The mixture A₂₀B₄ in a one-dimensional trap, with contact forces

20 bosons A of mass 1 and four bosons B of mass 6 move in ℝ, each with p²/2m + ½mx² (ħ = ω = 1). A pair at distance r has V = 0.05δ(r) for AA, V = −0.05δ(r) for AB and V = −0.1δ(r) for BB. E is the ground-state energy.

Bounds, including those on the pairs' levels, are rounded outwards (lower ones down, upper ones up). The gap and percentages come from the printed numbers.

The total mass is 20 + 24 = 44. Post's identity makes H − 1/2 a sum of pair terms ½wp² + ½kr² + V, with k = mm′/44 and w = (m + m′)²/(44mm′). For gδ(r) the lowest level is η√(wk), where 2Γ(¾ − η/2)/Γ(¼ − η/2) = −γ and γ = g/(w³k)^¼.
pair | number | k | w | √(wk) | γ | η | level ≥
AA | 190 | 1/44 | 1/11 | 0.04545 | 0.7778 | 0.8292 | 0.0376
AB | 80 | 3/22 | 49/264 | 0.1591 | −0.29097 | 0.3158 | 0.0502
BB | 6 | 9/11 | 1/11 | 0.2727 | −0.635085 | 0.0380 | 0.0103
So E ≥ 0.5 + 190 × 0.0376 + 80 × 0.0502 + 6 × 0.0103 = 11.7218.

The internal kinetic energy of A₂₀ and B₄ can be reshared, since any normalized mix of pᵢ − P/N, pⱼ − P′/N′ and two species' relative momentum is conjugate to r, with P and P′ their total momenta. A share s from N bosons of total mass M gives like pairs w = 4s/M, and n unlike pairs √w = Σ√(s(N − 1)²/Mn) + √((M + M′)²/44MM′n). A gives 0.35 (was 5/11) to AA and 0.65 (was 6/11) to AB; B gives 0.32 (was 5/11) to AB and 0.68 (was 6/11) to BB (20 ms to optimize).
pair | w, rounded down | √(wk) | γ | η | level ≥
AA | 0.35 × 1/5 ≥ 0.070000 | 0.03989 | 0.9463 | 0.8783 | 0.0350
AB | [√(0.65 × 361/1600) + √(0.32 × 3/640) + √(11/9600)]² ≥ 0.20751 | 0.1682 | −0.2676 | 0.3321 | 0.0558
BB | 0.68 × 1/6 ≥ 0.11333 | 0.3045 | −0.5383 | 0.1234 | 0.0375
Now E ≥ 0.5 + 190 × 0.0350 + 80 × 0.0558 + 6 × 0.0375 = 11.8390.

From above take exp(−½Σar²), with a = 0.014 for AA, 0.16 for AB and 1.2 for BB. A pair has ⟨r²⟩ = (1/2)R and ⟨δ⟩ = 1/√(πR), where R is its resistance in a network of conductances a. Modes within A have stiffness 20 × 0.014 + 4 × 0.16 = 0.92 and within B have stiffness 20 × 0.16 + 4 × 1.2 = 8. Energies are rounded up.
pair | R | (1/4)a(1/m + 1/m′) | (1/4)kR | ⟨V⟩ | all such pairs
AA | 2/0.92 ≈ 2.174 | 0.00700 | 0.01236 | 0.01914 | 7.31500
AB | (19/20)/0.92 + (3/4)/8 + 1/12.80 ≈ 1.2045 | 0.04667 | 0.04107 | −0.02570 | 4.96320
BB | 2/8 ≈ 0.2500 | 0.10000 | 0.05114 | −0.11283 | 0.22986
With the centre of mass, E ≤ 13.0081.

So 11.8390 ≤ E ≤ 13.0081. The gap 1.1691 is 18% of the trial state's Σ|⟨V⟩| = 6.37, and resharing closed 9% of Post's. Gaussians of the unrounded widths overshoot the reshared levels by totals of 0.8645 for AA, 0.2112 for AB and 0.0849 for BB, leaving 0.0085 for the trial state's extra kinetic energy and rounding. Whether E is above the free 12 stays open.

Changing only AB gives:
V for AB | A's share to AB | Post | reshared | upper
0.05δ(r) | 0.53 | 15.937 | 16.023 | 16.919
−0.025δ(r) | 0.61 | 12.961 | 13.048 | 14.014
−0.1δ(r) | 0.73 | 8.793 | 9.135 | 10.915